Two-electron density-matrix bounds for methyllithium (LiCH₃), (8e, 11o)

The model geometry is C3v, with these bond lengths in Å: Li–C 1.98; each C–H 1.10. Angle: H1–C–H2 106°. H is the Coulomb Hamiltonian of 8 electrons in the 11 natural orbitals of a ¹A′ CASSCF/cc-pVDZ solution, with 2 inner orbitals (2 a′) kept full. This finite model is defined by its integrals in double precision, and its lower bounds say nothing about the continuum.

Orbitals (Cs labels; main atomic weights; outer means beyond the valence shells):
1 (a′): σ(C–H); C 2s 52%, H 1s 43%
2 (a′): σ(C–H1); C 2p 54%, H1 1s 31%
3 (a″): σ(C–H2, C–H3); C 2p 54%, H2/H3 1s 46%
4 (a′): σ(Li–C); C 2p 73%, Li 2s 13%
5 (a′): σ*(Li–C); Li 2s 37%, C 2p 15%, non-valence 35%
6 (a′): σ*(C–H1); C 2p 43%, H1 1s 34%
7 (a″): σ*(C–H2, C–H3); H2/H3 1s 51%, C 2p 43%
8 (a′): σ*(C–H); H 1s 51%, C 2s 38%
9 (a′), 10 (a″): outer
11 (a′): outer C d

The determinant Φ with occupations |22220000000⟩ lies at −47.0198 hartree. E is H's lowest singlet eigenvalue, in millihartree (mEh) from there, and −E will be called the correlation energy. How closely does each positivity condition bound E, and what does it forbid?

Energy bounds are rounded outwards (lower ones down, upper ones up). The gaps and percentages that follow come from the printed numbers, and are rounded down where marked ≥.

⟨H⟩ is linear in the one- and two-electron density matrices (the moments), so its minimum under conditions that every state obeys is a lower bound, here certified in interval arithmetic. The minimizing moments are called the optimum. With annihilators a, occupations n = a†a and their total N, ⟨B†B⟩ ≥ 0 for any linear combination B of monomials aa (D), a†a† (Q) or a†a (G). For aaa (T1) or a†aa (T2), the three-electron terms cancel in ⟨B†B + BB†⟩ ≥ 0. The moments are spin-invariant, and obey the sum rules ⟨X(N − 8)⟩ = ⟨XS_z⟩ = 0 for X = 1 or a†a. So the 8 electrons form 10 singlet and 18 triplet pairs, and the 14 holes 28 and 63. The 2,041 distinct moments fill blocks of these sizes.
operators | A′ | A″
D, Q, spin 0 | 42 | 24
D, Q, spin 1 | 31 | 24
G, spin 0 | 73 | 48
G, spin 1 | 73 | 48
T1, spin 1/2 | 240 | 200
T1, spin 3/2 | 80 | 85
T2, spin 1/2 | 728 | 603
T2, spin 3/2 | 320 | 285

H couples Φ by V = 114 mEh to a function with occupations |22202000000⟩ that lies Δ = 1065 above it, so those two alone reach about Δ/2 − √(V² + Δ²/4) = −12. Full CI (16,542 ¹A′ functions) gives a state Ψ with the leading weights |22220000000⟩ 0.940, |22202000000⟩ 0.0071, |20220200000⟩ 0.0038, |22020020000⟩ 0.0038, |11220101000⟩ 0.0034, |12120011000⟩ 0.0034 and occupations 1.980, 1.969, 1.969, 1.958, 0.029, 0.024, 0.024, 0.022, 0.009, 0.009, 0.007. Ψ proves E ≤ −120.259 and is numerically exact, so a lower bound's gap to that is its own slack. Among cheaper upper bounds, CISD (237 functions) gives −114.0, CISDT (1,440 functions) gives −114.7 and CISDTQ (5,042 functions) gives −120.091.

In the ladder, Pauli caps each spin orbital at one electron. An eigenvalue is the least value of a condition's mean square over B with coefficients of norm 1, and the last column has those below −10⁻⁵ of the next two conditions, at each optimum.
conditions | E ≥ | gap | gap over −E | seconds | eigenvalues
D | −3528 | 3407.741 | 2834% | 4.5 | Q −2.0, G −6.2
D+Pauli | −2371 | 2250.741 | 1872% | 4.8 | Q −1.0, G −3.5
DQ | −870 | 749.741 | 623% | 5.3 | G −1.7, T1 −0.27
DG | −153.1 | 32.841 | 27% | 7.1 | Q −0.027, T1 −0.026
DQG | −149.5 | 29.241 | 24% | 7.9 | T1 −0.0080, T2 −0.017
DQG+T1 | −135.53 | 15.271 | 13% | 19 | T2 −0.0046
DQG+T2 | −120.895 | 0.636 | 0.53% | 186 | –
DQG+T1+T2 | −120.895 | 0.636 | 0.53% | 225 | –

D alone lets orbital 1 [σ(C–H)] hold 3.73 electrons, and Pauli closes 34% of the D gap.

The D+Pauli optimum violates Q, for example on orbitals 1 [σ(C–H)] and 2 [σ(C–H1)]. Take B₁ = a†₁↑a†₂↓ and B₂ = a†₁↓a†₂↑.
rounded mean of | Ψ | D+Pauli
B₁†B₁ = (1−n₁↑)(1−n₂↓) = 1 − n₁↑ − n₂↓ + n₁↑n₂↓ | 0.002 | −0.206
B₂†B₂ = (1−n₁↓)(1−n₂↑) = 1 − n₁↓ − n₂↑ + n₁↓n₂↑ | 0.002 | −0.206
B₁†B₂ = a₂↓a₁↑a†₁↓a†₂↑ = a†₁↓a†₂↑a₂↓a₁↑ | −0.002 | 0.690
The last column's −0.206 for B₁ is already impossible, and the cross term makes it worse. For B = B₁ − B₂, ⟨B†B⟩ = −0.206 − 0.206 − 2×0.690 = −1.792, against 0.008 in Ψ. In all, Q closes 67% of the D+Pauli gap. Imposing this 2×2 block alone gives E ≥ −2294, or 5.1% of the gain from Q. All of Q on these 2 orbitals gives E ≥ −2171, or 13% of that gain.

The DQ optimum violates G, for example on orbitals 1 [σ(C–H)] and 3 [σ(C–H2, C–H3)]. Take B₁ = a†₃↓a₁↓ and B₂ = a†₁↑a₃↑.
rounded mean of | Ψ | DQ
B₁†B₁ = n₁↓(1−n₃↓) = n₁↓ − n₁↓n₃↓ | 0.015 | 0.014
B₂†B₂ = (1−n₁↑)n₃↑ = n₃↑ − n₁↑n₃↑ | 0.010 | −0.007
B₁†B₂ = a†₁↓a₃↓a†₁↑a₃↑ = a†₁↑a†₁↓a₃↓a₃↑ | 0.003 | −0.160
The last column's −0.007 for B₂ is already impossible, and the cross term makes it worse. For B = B₁ + B₂, ⟨B†B⟩ = 0.014 − 0.007 − 2×0.160 = −0.313, against 0.031 in Ψ. In all, G closes 96% of the DQ gap. Imposing this 2×2 block alone gives E ≥ −865, or 0.7% of the gain from G. All of G on these 2 orbitals gives E ≥ −864, or 0.8% of that gain.

The DG optimum violates Q, for example on orbitals 2 [σ(C–H1)], 4 [σ(Li–C)], 5 [σ*(Li–C)] and 6 [σ*(C–H1)]. Take B₁ = a†₆↑a†₆↓, B₂ = a†₅↑a†₅↓, B₃ = a†₄↑a†₄↓ and B₄ = a†₂↑a†₂↓.
rounded mean of | Ψ | DG
B₁†B₁ = (1−n₆↑)(1−n₆↓) = 1 − n₆↑ − n₆↓ + n₆↑n₆↓ | 0.9810 | 0.9801
B₂†B₂ = (1−n₅↑)(1−n₅↓) = 1 − n₅↑ − n₅↓ + n₅↑n₅↓ | 0.9794 | 0.9772
B₃†B₃ = (1−n₄↑)(1−n₄↓) = 1 − n₄↑ − n₄↓ + n₄↑n₄↓ | 0.0115 | 0.0101
B₄†B₄ = (1−n₂↑)(1−n₂↓) = 1 − n₂↑ − n₂↓ + n₂↑n₂↓ | 0.0067 | 0.0088
B₁†B₂ = a₆↓a₆↑a†₅↑a†₅↓ = a†₅↑a†₅↓a₆↓a₆↑ | 0.0020 | 0.0061
B₁†B₃ = a₆↓a₆↑a†₄↑a†₄↓ = a†₄↑a†₄↓a₆↓a₆↑ | −0.0153 | −0.0247
B₁†B₄ = a₆↓a₆↑a†₂↑a†₂↓ = a†₂↑a†₂↓a₆↓a₆↑ | −0.0632 | −0.0719
B₂†B₃ = a₅↓a₅↑a†₄↑a†₄↓ = a†₄↑a†₄↓a₅↓a₅↑ | −0.0852 | −0.0945
B₂†B₄ = a₅↓a₅↑a†₂↑a†₂↓ = a†₂↑a†₂↓a₅↓a₅↑ | −0.0039 | −0.0180
B₃†B₄ = a₄↓a₄↑a†₂↑a†₂↓ = a†₂↑a†₂↓a₄↓a₄↑ | 0.0032 | −0.0028
For B = B₁ + B₂ + 8B₃ + 6B₄, the last column gives ⟨B†B⟩ = 0.9801 + 0.9772 + 64×0.0101 + 36×0.0088 + 2×0.0061 − 16×0.0247 − 12×0.0719 − 16×0.0945 − 12×0.0180 − 96×0.0028 = −0.3221, against 0.8356 in Ψ. In all, Q closes 11% of the DG gap. Imposing this 4×4 block alone gains next to nothing. All of Q on these 4 orbitals gains next to nothing.

The DQG optimum violates T1, for example on orbitals 1 [σ(C–H)], 2 [σ(C–H1)], 3 [σ(C–H2, C–H3)], 4 [σ(Li–C)] and 8 [σ*(C–H)]. Take B₁ = a₂↓a₂↑a₁↑, B₂ = a₃↓a₃↑a₁↑, B₃ = a₄↑a₁↓a₁↑ and B₄ = a₈↓a₈↑a₁↑ (braces are anticommutators).
rounded mean of | Ψ | DQG
{B₁†, B₁} = n₁↑n₂↑n₂↓ + (1−n₁↑)(1−n₂↑)(1−n₂↓) = 1 − n₁↑ − n₂↑ − n₂↓ + n₁↑n₂↑ + n₁↑n₂↓ + n₂↑n₂↓ | 0.9687 | 0.9777
{B₂†, B₂} = n₁↑n₃↑n₃↓ + (1−n₁↑)(1−n₃↑)(1−n₃↓) | 0.9687 | 0.9777
{B₃†, B₃} = n₁↑n₁↓n₄↑ + (1−n₁↑)(1−n₁↓)(1−n₄↑) | 0.9643 | 0.9701
{B₄†, B₄} = n₁↑n₈↑n₈↓ + (1−n₁↑)(1−n₈↑)(1−n₈↓) | 0.0055 | 0.0041
{B₁†, B₂} = [n₁↑ + (1−n₁↑)]a†₂↑a†₂↓a₃↓a₃↑ = a†₂↑a†₂↓a₃↓a₃↑ | 0.0024 | 0.0023
{B₁†, B₃} = [n₁↑ + (1−n₁↑)]a†₂↑a†₂↓a₄↑a₁↓ = a†₂↑a†₂↓a₄↑a₁↓ | −0.0002 | 0.0000
{B₁†, B₄} = [n₁↑ + (1−n₁↑)]a†₂↑a†₂↓a₈↓a₈↑ = a†₂↑a†₂↓a₈↓a₈↑ | −0.0291 | −0.0442
{B₂†, B₃} = [n₁↑ + (1−n₁↑)]a†₃↑a†₃↓a₄↑a₁↓ = a†₃↑a†₃↓a₄↑a₁↓ | −0.0002 | 0.0000
{B₂†, B₄} = [n₁↑ + (1−n₁↑)]a†₃↑a†₃↓a₈↓a₈↑ = a†₃↑a†₃↓a₈↓a₈↑ | −0.0291 | −0.0442
{B₃†, B₄} = [n₁↑ + (1−n₁↑)]a†₁↓a†₄↑a₈↓a₈↑ = a†₁↓a†₄↑a₈↓a₈↑ | 0.0182 | 0.0448
For B = B₁ + B₂ − B₃ + 17B₄, the last column gives ⟨B†B + BB†⟩ = 0.9777 + 0.9777 + 0.9701 + 289×0.0041 + 2×0.0023 − 2×0.0000 − 34×0.0442 − 2×0.0000 − 34×0.0442 − 34×0.0448 = −0.4138, against 1.8992 in Ψ. In all, T1 closes 48% of the DQG gap. Imposing this 4×4 block alone gains next to nothing. All of T1 on these 5 orbitals gains next to nothing.

The DQG optimum violates T2, for example on orbitals 4 [σ(Li–C)] and 11 [outer C d]. For B = a†₁₁↓a₁₁↑a₄↑, {B†, B} = n₄↑n₁₁↑(1−n₁₁↓) + (1−n₄↑)(1−n₁₁↑)n₁₁↓ = n₁₁↓ + n₄↑n₁₁↑ − n₄↑n₁₁↓ − n₁₁↑n₁₁↓ has the mean 0.0006 in Ψ, but −0.0009 in that optimum. In all, T2 closes 98% of the DQG gap. Imposing this inequality alone gains next to nothing. All of T2 on these 2 orbitals gains next to nothing.

T2 closes 96% of the DQG+T1 gap. Its eigenvalue −0.0046 at that optimum belongs to B = 0.30 a†₄↓a₅↓a₁↑ + 0.20 a†₂↓a₈↓a₂↑ + 0.20 a†₃↓a₈↓a₃↑ + 0.18 a†₆↑a₈↑a₂↑ − 0.18 a†₇↑a₈↑a₃↑ + …

The optima's moments, here and above, are uncertified. In this selection, n with no arrow counts both spins, and S is an orbital's spin.
rounded mean of | Ψ | DQG+T1+T2 | DQG+T1 | DQG | DQ
n₁ | 1.980 | 1.979 | 1.976 | 1.969 | 1.706
n₂, n₃ | 1.969 | 1.969 | 1.965 | 1.963 | 1.665
n₄ | 1.958 | 1.957 | 1.949 | 1.944 | 1.535
n₅ | 0.029 | 0.030 | 0.034 | 0.035 | 0.291
n₆, n₇ | 0.024 | 0.025 | 0.027 | 0.030 | 0.279
n₈ | 0.022 | 0.022 | 0.026 | 0.029 | 0.307
n₉, n₁₀ | 0.009 | 0.009 | 0.011 | 0.014 | 0.098
n₁₁ | 0.007 | 0.007 | 0.008 | 0.010 | 0.078
a†₅↑a†₅↓a₄↓a₄↑ | −0.085 | −0.086 | −0.092 | −0.092 | −0.293
a†₆↑a†₆↓a₂↓a₂↑ | −0.063 | −0.064 | −0.067 | −0.068 | −0.377
a†₈↑a†₈↓a₁↓a₁↑ | −0.036 | −0.036 | −0.036 | −0.017 | −0.370
S₄·S₅ | −0.007 | −0.006 | −0.005 | −0.007 | 0.022
S₂·S₆ | −0.005 | −0.005 | −0.005 | −0.004 | 0.075

So −120.895 ≤ E ≤ −120.259. CISD provably holds at least 114.0/149.5 ≥ 76.2% of the correlation energy by DQG, and 114.0/120.895 ≥ 94.2% by DQG+T1+T2.